Counting the bound states of the well e^(−r) + 4r²e^(−4r)

In the continuum in three dimensions, H = −∇² + V(r) (ħ = 1, mass ½), with V(r) = −150(e^(−r) + 4r²e^(−4r)). For E = 0, −20 and −50, limit the number N(ℓ) of levels below E with angular momentum ℓ, and the total Σ(2ℓ + 1)N(ℓ).

Limits and their constants are rounded outwards to the digits shown (lower ones down, upper ones up), before being turned into whole counts. The tables' limits and the percentages come from the printed numbers.

In t = ln r, N(ℓ) counts the levels of −d²/dt² − q below −λ², where λ = ℓ + ½ and q = r²(E − V). At E = 0, q = 150r²e^(−r) + 600r⁴e^(−4r), which peaks at r ≈ 1.8. As q ≤ 85.05 ≤ 9.5², only ℓ ≤ 8 can count (Hardy). Each nodal interval needs its own share of ∫q₊^p dt, where q₊ = max(q, 0) (Bargmann for p = 1, otherwise Glaser–Martin–Grosse–Thirring):
∫q₊ dt = 2625/16 ≈ 164.06, times 1/2, gives N ≤ 82.04/λ
∫q₊² dt = 813305583/81920 ≈ 9928.0, times 3/16, gives N ≤ 1862/λ³
∫q₊⁴ dt ≈ 5.14925×10⁷, times 945/8192, gives N ≤ 5940000/λ⁷
∫√q₊ dt ≈ 25.591, times 2/π, gives N ≤ 16.30, as V is monotonic (Calogero–Cohn)
Solvable wells in t, with y ∝ r^b, give both limits. Pöschl and Teller's c + Ay/(1 + y)² has ⌈(√(A + b²/4) − 2√(λ² − c))/b − ½⌉ levels. A negative count means none. Interval arithmetic proves:
(a) Aimed at ℓ = 6, y = (r/1.7)^(3/4) allows q ≥ −308.79 + 1560y/(1 + y)², so N ≥ ⌈52.164 − 8√(λ² + 308.79)/3⌉.
(b) Aimed at ℓ = 0, y = (r/1.5)² allows q ≥ −8.24 + 348y/(1 + y)², so N ≥ ⌈8.840 − √(λ² + 8.24)⌉.
(c) Aimed at ℓ = 6, y = (r/1.7)² allows q ≤ 2.05 + 356y/(1 + y)², so N ≤ ⌈8.948 − √(λ² − 2.05)⌉ for λ² > 2.05.
(d) Aimed at ℓ = 0, y = (r/1.6)² allows q ≤ 0.08 + 392y/(1 + y)², so N ≤ ⌈9.4122 − √(λ² − 0.08)⌉.
The table has the three integral limits that depend on λ, which are to be rounded down, and the lettered ones, which are to be rounded up. Then come the range that all the limits prove, Calogero and Cohn's included, and the true N from a validated node count.
ℓ | p=1 | p=2 | p=4 | (a) | (b) | (c) | (d) | proved | N
0 | 164.1 | 14900 | 761000000 | 5.28 | 5.92 | none | 8.9999 | 6–9 | 8
1 | 54.7 | 552 | 348000 | 5.13 | 5.60 | 8.51 | 7.94 | 6–8 | 7
2 | 32.9 | 120 | 9740 | 4.83 | 5.03 | 6.90 | 6.93 | 6–7 | 6
3 | 23.5 | 43.5 | 924 | 4.38 | 4.31 | 5.76 | 5.93 | 5–6 | 6
4 | 18.3 | 20.5 | 159 | 3.79 | 3.50 | 4.69 | 4.93 | 4–5 | 5
5 | 14.92 | 11.2 | 39.1 | 3.06 | 2.63 | 3.64 | 3.92 | 4 | 4
6 | 12.7 | 6.79 | 12.2 | 2.20 | 1.73 | 2.61 | 2.92 | 3 | 3
7 | 10.94 | 4.42 | 4.45 | 1.21 | 0.80 | 1.59 | 1.92 | 2 | 2
8 | 9.66 | 3.04 | 1.86 | 0.11 | −0.14 | 0.57 | 0.92 | 1 | 1
The total, 276, is bracketed by 6 + 18 + 30 + 35 + 36 + 44 + 39 + 30 + 17 = 255 and 9 + 24 + 35 + 42 + 45 + 44 + 39 + 30 + 17 = 285. For ℓ ≤ 8, Bargmann alone allows 1422, and all the integrals 676. Numerically, as λ rises from ½, N drops at λ ≈ 1.0592, 2.3863, 3.6149, 4.7668, 5.8546, 6.8854, 7.8626 and 8.7845. These have Σλ ≈ 41.2143 and Σλ³ ≈ 1861.38, which are 50% and 99.97% of their Lieb–Thirring limits, 82.04 and 1862.

At E = −20, q = 10r²(−2 + 15e^(−r) + 60r²e^(−4r)), which peaks at r ≈ 1.1 and vanishes at 2.05. As q ≤ 47.01 ≤ 7.5², only ℓ ≤ 6 can count. The integrals are about 62.621, 2064.8, 3237500 and 13.458, so N ≤ 31.32/λ, 387.2/λ³, 373500/λ⁷ and 8.57.
Morse's c + A(2y − y²) has ⌈(√A − √(λ² − c))/|b| − ½⌉ levels.
(a) Aimed at ℓ = 4, y = r/1.1 allows q ≥ −34.03 + 80(2y − y²), so N ≥ ⌈8.444 − √(λ² + 34.03)⌉.
(b) Aimed at ℓ = 0, y = (r/1.2)^(3/2) allows q ≥ −1.51 + 46(2y − y²), so N ≥ ⌈4.021 − 2√(λ² + 1.51)/3⌉.
(c) Aimed at ℓ = 4, y = r³ allows q ≤ 5.82 + 184y/(1 + y)², so N ≤ ⌈4.050 − 2√(λ² − 5.82)/3⌉ for λ² > 5.82.
(d) Aimed at ℓ = 0, y = (r/0.86)^(5/2) allows q ≤ 0.15 + 240y/(1 + y)², so N ≤ ⌈5.717 − 4√(λ² − 0.15)/5⌉.
ℓ | p=1 | p=2 | p=4 | (a) | (b) | (c) | (d) | proved | N
0 | 62.7 | 3100 | 47900000 | 2.58 | 3.13 | none | 5.47 | 4–6 | 4
1 | 20.9 | 115 | 21900 | 2.42 | 2.72 | none | 4.56 | 3–5 | 3
2 | 12.6 | 24.8 | 612 | 2.09 | 2.16 | 3.62 | 3.75 | 3–4 | 3
3 | 8.95 | 9.04 | 58.1 | 1.64 | 1.54 | 2.36 | 2.94 | 2–3 | 2
4 | 6.96 | 4.25 | 9.996 | 1.07 | 0.91 | 1.52 | 2.14 | 2 | 2
5 | 5.70 | 2.33 | 2.46 | 0.42 | 0.26 | 0.76 | 1.33 | 1 | 1
6 | 4.82 | 1.41 | 0.77 | −0.29 | −0.39 | 0.03 | 0.53 | 0 | 0
The total, 71, is bracketed by 4 + 9 + 15 + 14 + 18 + 11 = 71 and 6 + 15 + 20 + 21 + 18 + 11 = 91.

At E = −50, q = 50r²(−1 + 3e^(−r) + 12r²e^(−4r)), which peaks at r ≈ 0.77 and vanishes at 1.24. As q ≤ 21.23 ≤ 5.5², only ℓ ≤ 4 can count. The integrals are about 24.583, 356.96, 112300 and 8.1226, so N ≤ 12.30/λ, 66.93/λ³, 12960/λ⁷ and 5.18.
(a) Aimed at ℓ = 3, y = (r/0.77)^(5/4) allows q ≥ −11.98 + 33(2y − y²), so N ≥ ⌈4.095 − 4√(λ² + 11.98)/5⌉.
(b) Aimed at ℓ = 0, y = (r/0.77)^(3/2) allows q ≥ −1.38 + 19(2y − y²), so N ≥ ⌈2.405 − 2√(λ² + 1.38)/3⌉.
(c) Aimed at ℓ = 3, y = (r/0.73)⁴ allows q ≤ 6.36 + 64y/(1 + y)², so N ≤ ⌈1.562 − √(λ² − 6.36)/2⌉ for λ² > 6.36.
(d) Aimed at ℓ = 0, y = (r/0.66)^(5/2) allows q ≤ 0.12 + 92y/(1 + y)², so N ≤ ⌈3.370 − 4√(λ² − 0.12)/5⌉.
ℓ | p=1 | p=2 | p=4 | (a) | (b) | (c) | (d) | proved | N
0 | 24.6 | 536 | 1660000 | 1.29 | 1.55 | none | 3.09 | 2–4 | 2
1 | 8.20 | 19.9 | 759 | 1.07 | 1.13 | none | 2.21 | 2–3 | 2
2 | 4.92 | 4.29 | 21.3 | 0.67 | 0.56 | none | 1.39 | 1–2 | 1
3 | 3.52 | 1.57 | 2.02 | 0.15 | −0.06 | 0.35 | 0.59 | 1 | 1
4 | 2.74 | 0.74 | 0.35 | −0.45 | −0.70 | −0.30 | −0.21 | 0 | 0
The total, 20, is bracketed by 2 + 6 + 5 + 7 = 20 and 4 + 9 + 10 + 7 = 30.